Consistent marginals for the spin-(½, 1) Heisenberg cross-coupled ladder

Each cell n ∈ ℤ has spins aₙ and bₙ of lengths ½ and 1 (ħ = 1), and

H = Σₙ [aₙ·aₙ₊₁ + bₙ·bₙ₊₁ + 0.5 (aₙ·bₙ + aₙ·bₙ₊₁ + bₙ·aₙ₊₁)].

Bound the ground-state energy per cell, e, by requiring a cluster's density matrix to look translation invariant.

Gaps and percentages come from the printed, rounded numbers, unless stated otherwise.

On the consecutive sites a₁, b₁, a₂, b₂, a₃, b₃ (written a₁…b₃), sharing each term equally among its copies gives

K = (1/2) (a₁·a₂ + a₂·a₃ + b₁·b₂ + b₂·b₃) + (1/6) (a₁·b₁ + a₂·b₂ + a₃·b₃) + (1/4) (a₁·b₂ + a₂·b₃ + b₁·a₂ + b₂·a₃),

whose translates add up to H. The lowest sectors of K begin at −1.982 for total spin ½ (13 multiplets), −2.15721 for 3/2 (17) and −1.186 for 5/2 (12). So e ≥ −2.1573 (bounds are verified and rounded outwards). Averaged over translations, the true state has the same reduced density matrix (marginal) on a₁…b₂ and a₂…b₃, and minimizing ⟨K⟩ under that condition raises the bound to −2.1453. To see what matters, each row below requires one more operator to have the same mean on all its copies in the cluster. Each was picked for its gain and simplicity, from up to 13 tried at that step.

operator | copies' means in the previous optimal density matrix | e ≥ | part of the full gain so far | lost if only this row is dropped (from unrounded values)
aₙ·bₙ | 0.450, 0.405, 0.450 | −2.1473 | 83% | 96%
aₙ·bₙ₊₁ | −0.462, −0.516 | −2.1461 | 93% | 7%
bₙ·aₙ₊₁ | −0.510, −0.467 | −2.1453 | 100% | 7%

The multipliers of these conditions add terms that cancel between translates. Rounded, they give the certificate

K′ = 0.5 a₁·a₂ + 0.5 a₂·a₃ + 0.5 b₁·b₂ + 0.5 b₂·b₃ + 0.31 a₁·b₁ − 0.12 a₂·b₂ + 0.31 a₃·b₃ + 0.29 a₁·b₂ + 0.21 a₂·b₃ + 0.21 b₁·a₂ + 0.29 b₂·a₃.

The lowest sectors of K′ begin at −2.138 for total spin ½, −2.1457 for 3/2 and −1.176 for 5/2. So e ≥ −2.1457. The last row's −2.1453 uses the multipliers before rounding, in a separate certificate.

Matrix-product states of bond dimension χ give e ≤ −1.809 (χ = 2), −1.954 (χ = 4), −1.988 (χ = 8), −2.002 (χ = 16) and −2.005 (χ = 32). The best product state found has −1.500, so the correlation energy is about 0.505. The table's three lower bounds impose no condition, equal means for the terms of H, and equal marginals. The gap from the third to −2.005 is given relative to the correlation energy.

best cluster tried of each length | states | no condition | terms of H | marginals | gap | time
a₁…b₂ | 36 | −2.844 | −2.844 | −2.844 | 166% | 0.2 s
b₁…b₃ | 108 | −2.353 | −2.347 | −2.347 | 68% | 0.05 s
a₁…b₃ | 216 | −2.1573 | −2.1453 | −2.1453 | 28% | 0.07 s
a₁…a₄ | 432 | −2.199 | −2.145 | −2.145 | 28% | 0.09 s
a₁…b₄ | 1296 | −2.214 | −2.145 | −2.145 | 28% | 0.2 s
b₁…b₅ | 3888 | −2.143 | −2.091 | −2.080 | 15% | 3 s

Hence −2.080 ≤ e ≤ −2.005. The lower bound comes from the marginals on b₁…b₅, by a separate certificate that is not printed. On b₁…b₅, operators outside H close 13% of the gap left at −2.091.

uncertified mean | optimum on 6 spins | on 9 | trial state
aₙ·aₙ₊₁ | −0.434 | −0.423 | −0.398
bₙ·bₙ₊₁ | −1.435 | −1.398 | −1.346
aₙ·bₙ | 0.421 | 0.413 | 0.434
aₙ·bₙ₊₁ | −0.487 | −0.465 | −0.478
bₙ·aₙ₊₁ | −0.487 | −0.465 | −0.478

The optimum has entropy 2.24 bits on a₁…b₃ but 2.62 on a₁…b₂, a drop that no translation-invariant state can have. On b₁…b₅ the drop is 1.0 bits.

With coefficient g on O = aₙ·bₙ + aₙ·bₙ₊₁ + bₙ·aₙ₊₁, equal marginals within a₁…b₄ and freshly optimized trial states with χ ≤ 16 give:

g | e ≥ | e ≤ | product state | gap | ⟨O⟩ at the optimum | in the trial state
0.25 | −2.037 | −1.890 | −1.375 | 29% | −0.297 | −0.358
0.5 | −2.145 | −2.002 | −1.500 | 28% | −0.555 | −0.524
0.75 | −2.306 | −2.149 | −1.625 | 30% | −0.718 | −0.648
1 | −2.501 | −2.325 | −1.750 | 31% | −0.833 | −0.756
1.5 | −2.964 | −2.751 | −2.000 | 28% | −1.012 | −0.946